A moment bootstrap for the spinless t–V model on a chain with triangles and four sites per cell at n = 5/8

Spinless fermions move on an infinite one-dimensional lattice with sites A, B, C and D in each cell. Each cell's bonds, with the far end's cell offset in brackets, are of five types:
  α: A–B
  β: A–C, C–A(1)
  γ: A–D, D–A(1)
  δ: C–D
  ζ: D–D(1)
Coordination numbers are 5 for A and D, 1 for B, and 3 for C.

  H = Σ_bonds [−t T_ij + V n_i n_j],

with T_ij = c†_i c_j + h.c. and n_i = c†_i c_i. Here t = 1 and V = 4. There are n = 5/8 fermions per site, or 5/2 per cell, and e is the ground-state energy per site. Which families of operators raise the lower bound on e most?

Bounds on e are rounded outwards (lower ones down, upper ones up). Gaps and percentages come from the rounded bounds.

For any operators O_a, the matrix ⟨O_a† O_b⟩ is positive semidefinite. The expectation values (moments) of a ground state averaged over the symmetries of H obey this. So the least energy of all symmetric moments that do, and that have the given density, is a lower bound, which a sum of squares certifies. Sites are named by position, so B1 is site B of cell 1. The equations of motion
  [c(A1), H] = −[c(C0) + c(D0) + c(B1) + c(C1) + c(D1)] + 4 [n(C0) + n(D0) + n(B1) + n(C1) + n(D1)] c(A1),
  [c(B0), H] = −c(A0) + 4 n(A0) c(B0),
  [c(C0), H] = −[c(A0) + c(D0) + c(A1)] + 4 [n(A0) + n(D0) + n(A1)] c(C0)
suggest which O to try.

Positive density matrices on single bonds, kept throughout, give e ≥ −1.0114. At that optimum the amplitudes g = ⟨c†_i c_j⟩ around site A have Σg² = 0.045² + 2 × 0.498² + 2 × 0.500² ≈ 0.998, above Pauli's limit ⟨n⟩(1 − ⟨n⟩) = 0.500 × 0.500 ≈ 0.250. Operators are taken from windows: those of radius 0 to 3, counted in bonds, around the sites A0 C0 hold 2, 7, 12 and 18 sites. Taking as O every c_i and c†_i in the largest window gives −0.1182. With windows of radius 0, 1, 2 and 3 this bound is −1.0114, −0.1982, −0.1273 and −0.1182.

Upper bounds come from trial states. Uncorrelated sites, filled at random, have energy 175/64. A Hartree–Fock state in a doubled cell (densities that differ by up to 0.74 on equivalent sites) gives e ≤ 0.3248. Matrix-product states of bond dimension 16 and 40 give e ≤ 0.3201 and 0.3200. A gap is the distance from a lower bound to 0.3200, relative to the energy 175/64 − 0.3200 ≈ 2.4144 gained over the uncorrelated sites.

Each round now tries every remaining family and keeps the best. One-site operators fill the window of radius 2, and the others that of radius 1, which has 10 bonds. Here a pair i, j is a bond; a triple i, j, k is any three connected sites; l is two bonds from i; ñ_i = n_i − ½. Adjoints are included. The 6-site ρ is the density matrix of the sites C0 D0 A1 B1 C1 D1. A ground state also has ⟨[H, O]⟩ = 0, which is tried for number-conserving O of low degree whose equation needs no new moments. Trials above a size limit were skipped. Each entry is the rise of the rounded lower bound, in percent of the distance 0.4382 from −0.1182 to the upper bound, and 0 stands for anything under 0.05.
family | new moments at first | round 1 | round 2 | round 3
{n_i, c†_i c_j} | 107 | 85.5 | 0.1 | 0
c_i c_j | 28 | 61.3 | 0 | 0
ñ_i c_j | 198 | 90.1 | kept | kept
ñ_i ñ_j | 21 | 60.3 | 0 | 0
c†_i c_j c_k | 557 | 0 | 1.8 | kept
ñ_i ñ_j c_k | 665 | 88.6 | 1.0 | not tried
c†_i c_l | 48 | 0 | 0 | 0
c_i c_l | 33 | 0 | 0 | 0
ñ_i c_l | 224 | 21.8 | 1.0 | 0.3
6-site ρ | 251 | 73.3 | 0.3 | 0
⟨[H, O]⟩ = 0 | 0 | no equations | 0.3 | 0.1
Once ñ_i c_j is in, the gain from c†_i c_j c_k grows from 0% to 1.8%. Most of what ñ_i ñ_j c_k offered in round 1 is also supplied by ñ_i c_j. Most of what {n_i, c†_i c_j} offered in round 1 is also supplied by ñ_i c_j.

In the ladder each row adds to those above it. The last columns are some uncertified means at one optimum. Sums and limits use their unrounded values.
added | moments | largest matrix | seconds for this solve alone | lower bound | gap | n_i n_j on α | T_ij on β | T_ij on γ | T_ij on δ | n_i n_j on δ | Σg² | Pauli's limit
bonds only | 14 | 2 | <0.1 | −1.0114 | 55% | 0.496 | 0.996 | 1.000 | 0.996 | 0.004 | 0.998 | 0.250
c_i | 48 | 18 | <0.1 | −0.1182 | 18% | 0.473 | 0.504 | 0.303 | 0.342 | 0.027 | 0.176 | 0.250
ñ_i c_j | 246 | 38 | 0.1 | 0.2764 | 1.8% | 0.036 | 0.178 | 0.168 | 0.112 | 0.473 | 0.037 | 0.041
c†_i c_j c_k | 819 | 86 | 1 | 0.2842 | 1.5% | 0.032 | 0.177 | 0.152 | 0.101 | 0.477 | 0.034 | 0.037
ñ_i c_l | 1061 | 104 | 2 | 0.2854 | 1.4% | 0.031 | 0.177 | 0.149 | 0.099 | 0.477 | 0.033 | 0.037

From the bound 0.2854 after round 3, leaving out ñ_i c_j costs 0.1920; c_i costs 0.1527; c†_i c_j c_k costs 0.0044; ñ_i c_l costs 0.0012.

The gap 0.0346 of the best bound splits among the terms of H by the difference of their uncertified means:
term | coefficient per site | mean in the bound | in the best trial state | part of the gap
T_ij on α bonds | −0.25 | 0.1630 | 0.1589 | 0.0010
n_i n_j on α bonds | 1 | 0.0314 | 0.0319 | 0.0005
T_ij on β bonds | −0.5 | 0.1769 | 0.1750 | 0.0010
n_i n_j on β bonds | 2 | 0.0291 | 0.0297 | 0.0012
T_ij on γ bonds | −0.5 | 0.1495 | 0.1515 | −0.0010
n_i n_j on γ bonds | 2 | 0.0118 | 0.0115 | −0.0006
T_ij on δ bonds | −0.25 | 0.0991 | 0.1077 | −0.0022
n_i n_j on δ bonds | 1 | 0.4770 | 0.4768 | −0.0002
T_ij on ζ bonds | −0.25 | 0.5548 | 0.4535 | 0.0253
n_i n_j on ζ bonds | 1 | 0.0628 | 0.0722 | 0.0094
These approximate parts add up to 0.0344.

Result: 0.2854 ≤ e ≤ 0.3200, a gap of 1.4%.